Ten pairs in 16 levels of a Dirac cone, with a separable coupling

A grain has 16 twofold levels at ε₁, …, ε₁₆ = 0, 0.5, 0.9, 1.5, 2, 2.7, 3.3, 4.1, 5.1, 6.6, 10.5, 11.9, 12.9, 13.7, 14.4, 15. With b_i† creating a pair in level i and n_i = b_i†b_i = 0 or 1, H = Σ 2ε_i n_i − Σ G_ij b_i†b_j, where G_ij = 3.2·ij/256. Bound the lowest energy E of 20 electrons that are all paired (8,008 states).

Bounds are rounded outwards (lower ones down, upper ones up). Gaps come from the printed numbers.

The best single filling of ten levels gives E ≤ 53.4 − 4.8125 = 48.5875. Second-order perturbation theory lowers that by 2²/14.85 + 1.375²/7.54 + 1.875²/14.0 + 1.75²/13 + … (60 terms) ≈ 4.317, to 44.271, which the bounds below show to be over E. ⟨H⟩ is linear in the positive matrix P_ij = ⟨b_i†b_j⟩ of trace 10, and a single pair's energies are ≥ −2.08, 0.04, 1.10, 2.02, 3.26, …, so E ≥ 10·(−2.08) = −20.80. Yang's cap of 10·7/16 = 35/8 on P's eigenvalues gives E ≥ (35/8)·(−2.08) + (35/8)·0.04 + (5/4)·1.10 ≥ −7.55.

Projected BCS gives E ≤ 32.680 and diagonalization gives E ≤ 32.637, a gain of 15.9505 on the single filling, and gaps are shares of that. Minimizing ⟨H⟩ under more and more conditions that every state obeys (⪰ 0 marks a Gram matrix) gives lower bounds:
(1) P ⪰ 0, ⟨n_i⟩ ≤ 1 and Σ⟨n_i⟩ = 10 (136 moments, 40 ms): E ≥ −20.754, gap 335%. This optimum has |P(5,7)| = 0.98, above √((1 − ⟨n₅⟩)(1 − ⟨n₇⟩)) = √((1 − 1.00)(1 − 0.96)), which (2) forbids.
(2) Holes, ⟨b_i b_j†⟩ ⪰ 0 (136 moments, 50 ms): E ≥ 4.903, gap 174%.
(3) Positive density matrices for all 120 sets of two levels (256 moments, 0.3 s): E ≥ 4.903, no gain to these digits.
(4) ⟨n_i n_j⟩ ⪰ 0 and Σ_j ⟨n_i n_j⟩ = 10⟨n_i⟩ (256 moments, 0.3 s): E ≥ 32.224, gap 2.6%.
(5) The 32 matrices ⟨m b_i†b_j + (1 − m) b_j b_i†⟩ ⪰ 0, with m = n_k or 1 − n_k and i, j ≠ k (256 moments, 0.5 s): E ≥ 32.224, no gain to these digits.
(6) Both halves of (5) separately, with Σ_(k≠i,j) ⟨n_k b_i†b_j⟩ = 9 P_ij for i ≠ j (1,936 moments, 5 s): E ≥ 32.258, gap 2.4%.
At (5), dropping (2) gives 32.216, (3) gives 8.687 and (4) gives 22.782.

Some of the moments at some of these optima (uncertified), beside the trial states':
optimum | (1) | (2) | (4) | projected BCS | diagonalization
⟨n₁⟩ | 0.34 | 0.99 | 1.00 | 1.00 | 1.00
⟨n₇⟩ | 0.96 | 0.50 | 0.83 | 0.82 | 0.83
⟨n₈⟩ | 0.89 | 0.50 | 0.77 | 0.76 | 0.77
⟨n₉⟩ | 0.79 | 0.50 | 0.70 | 0.69 | 0.69
⟨n₁₀⟩ | 0.63 | 0.50 | 0.59 | 0.57 | 0.57
⟨n₁₁⟩ | 0.33 | 0.50 | 0.28 | 0.30 | 0.30
⟨n₁₂⟩ | 0.32 | 0.50 | 0.24 | 0.25 | 0.25
⟨n₁₃⟩ | 0.32 | 0.50 | 0.22 | 0.24 | 0.23
⟨n₁₄⟩ | 0.33 | 0.50 | 0.22 | 0.23 | 0.23
⟨n₁₆⟩ | 0.37 | 0.50 | 0.22 | 0.22 | 0.22
P(10,1) | 0.46 | 0.06 | 0.03 | 0.03 | 0.03
P(10,9) | 0.71 | 0.50 | 0.23 | 0.26 | 0.26
P(10,11) | 0.46 | 0.50 | 0.29 | 0.26 | 0.26
P(10,12) | 0.45 | 0.50 | 0.26 | 0.25 | 0.25
P(10,16) | 0.48 | 0.50 | 0.25 | 0.24 | 0.24
P's top eigenvalue | 10.00 | 6.06 | 2.76 | 2.77 | 2.76

So E is 32.258 to 32.637, with the lower bound from step (6), whose own certificate isn't printed. Other sectors are bounded by separate runs of step (6) and of the trial states. With levels 10 and 11 blocked by single electrons (energy 6.6 + 10.5) and nine pairs in the rest, the total is 46.712 to 47.042. Breaking that pair changes the energy by 14.075 to 14.784, against 3.9 without interaction. With levels 9 and 11 blocked by single electrons (energy 5.1 + 10.5) and nine pairs in the rest, the total is 46.665 to 46.974. Breaking that pair changes the energy by 14.028 to 14.716, against 5.4 without interaction.